Bounds from concavity in the Hubbard model on the zigzag ladder at n = 5/8

Spin-½ electrons move on an infinite one-dimensional lattice. The bonds are of two types:
  α (first neighbours): j–(j+1), with t = 1
  β (second neighbours): j–(j+2), with t = 0.5
Each site has four bonds.

  H = −Σ_bonds t T_ij + Σ_sites U d_i,

with T_ij = Σ_σ (c†_iσ c_jσ + h.c.), n_i = n_i↑ + n_i↓ and d_i = n_i↑ n_i↓. Here U = 6. There are n = 5/8 electrons per site, and e is the ground-state energy per site. Let x = 0.5 be the hopping on the β bonds. What do energy bounds at other values of x prove about w = ⟨∂H/∂x⟩ per site, in any ground state at x = 0.5?

Bounds on e and w are rounded outwards (lower ones down, upper ones up). Gaps come from the printed numbers.

Here w = −⟨T_ij on β bonds⟩, averaged over equivalent terms. The ground state at x = 0.5 is a trial state at any other x, so e(x) ≤ e(0.5) + (x − 0.5)w. A lower bound at a larger x therefore limits w from below, and one at a smaller x from above.

Lower bounds come from Anderson's argument. In a symmetry-averaged state equivalent terms have equal means, so one cell of H − μ Σ n_i has the same mean as any cluster operator h with the same total coefficient for each type of term. That mean is at least the lowest level of h over all particle numbers. The coefficients are optimized on the sites 0 1 2 3, and then on 0 1 2 3 4 5 6 7, there with T_ij and S_i·S_j allowed on further pairs (S_i the spin at i), in 9 s a point. Upper bounds are from matrix-product states of bond dimension up to 56. The gap between the two is given relative to the energy that the upper bound gains over uncorrelated sites, filled at random so as to minimize just the on-site terms. These have energy 0.

At x = 0.5, with sites numbered from 1 as listed, the coefficients on four sites, at μ = 0.71, round to
  h = −0.76(T_12 + T_34)/2 − 0.24 T_23 − 0.5(T_13 + T_24)/2 + 2.47(d_1 + d_4)/2 + 3.53(d_2 + d_3)/2 − 0.26(n_1 + n_4)/2 − 0.45(n_2 + n_3)/2.
With 0, 1, 2, … electrons the lowest levels are about 0.00, −0.95, −1.648, −1.646, −1.42, −0.39, 0.94, 2.74, 4.58. The proved minimum gives e ≥ −1.6481 + 0.71 × 0.625 ≥ −1.205. A separate certificate, not shown, has less rounded coefficients, and its own minimum over all particle numbers gives −1.204.

At x = 1, the coefficients on four sites, at μ = 1.12, round to
  h = −0.98(T_12 + T_34)/2 − 0.02 T_23 − (T_13 + T_24)/2 + 3(d_1 + d_4)/2 + 3(d_2 + d_3)/2 − 0.52(n_1 + n_4)/2 − 0.6(n_2 + n_3)/2.
The levels are about 0.00, −1.28, −2.315, −2.314, −2.316, −1.36, −0.40, 1.56, 3.76. The proved minimum gives e ≥ −2.3157 + 1.12 × 0.625 ≥ −1.616. A separate certificate with less rounded coefficients gives −1.615.

The table's other lower bounds, including all those on 8 sites, come from separate certificates that are not shown. Unless stated otherwise, what follows uses the better lower bound in each row.
x | lower bound, 4 sites | lower bound, 8 sites | upper bound | gap
0 | −0.837 | −0.785 | – | –
0.125 | −0.924 | −0.849 | – | –
0.25 | −1.015 | −0.916 | −0.881 | 4.0%
0.375 | −1.109 | −0.986 | – | –
0.5 | −1.204 | −1.057 | −1.010 | 4.7%
0.75 | −1.397 | −1.204 | – | –
1 | −1.615 | −1.355 | −1.282 | 5.7%
1.5 | −2.200 | −1.705 | – | –
2 | −2.803 | −2.158 | – | –

The chords from x = 0.5 are:
  to 0: w ≤ (−1.010 + 0.785)/0.5 ≤ −0.450
  to 0.125: w ≤ (−1.010 + 0.849)/0.375 ≤ −0.429
  to 0.25: w ≤ (−1.010 + 0.916)/0.25 ≤ −0.376
  to 0.375: w ≤ (−1.010 + 0.986)/0.125 ≤ −0.192
  to 0.75: w ≥ (−1.204 + 1.010)/0.25 ≥ −0.776
  to 1: w ≥ (−1.355 + 1.010)/0.5 ≥ −0.690
  to 1.5: w ≥ (−1.705 + 1.010) ≥ −0.695
  to 2: w ≥ (−2.158 + 1.010)/1.5 ≥ −0.766
So −0.690 ≤ w ≤ −0.450, from x = 1 and 0. The trial state has −0.527 (uncertified). With four sites the range is −1.190 to −0.346. The short chord to 0.75 is not the best, and over so small a step the gap 0.047 amounts to 0.19 in w.

At x = 0.25 the best chords go to 1 and 0: w ≥ (−1.355 + 0.881)/0.75 ≥ −0.632 and w ≤ (−0.881 + 0.785)/0.25 ≤ −0.384, against −0.501 in the trial state.
At x = 1 the best chords go to 1.5 and 0: w ≥ (−1.705 + 1.282)/0.5 ≥ −0.846 and w ≤ (−1.282 + 0.785) ≤ −0.497, against −0.558 in the trial state.
These two ranges overlap, so they do not prove that w changes at all. Concavity also fills in the table: e(0.625) is at least the average of −1.057 and −1.204, so at least −1.131, and at most −1.010 + 0.125 × (−0.450) ≤ −1.066.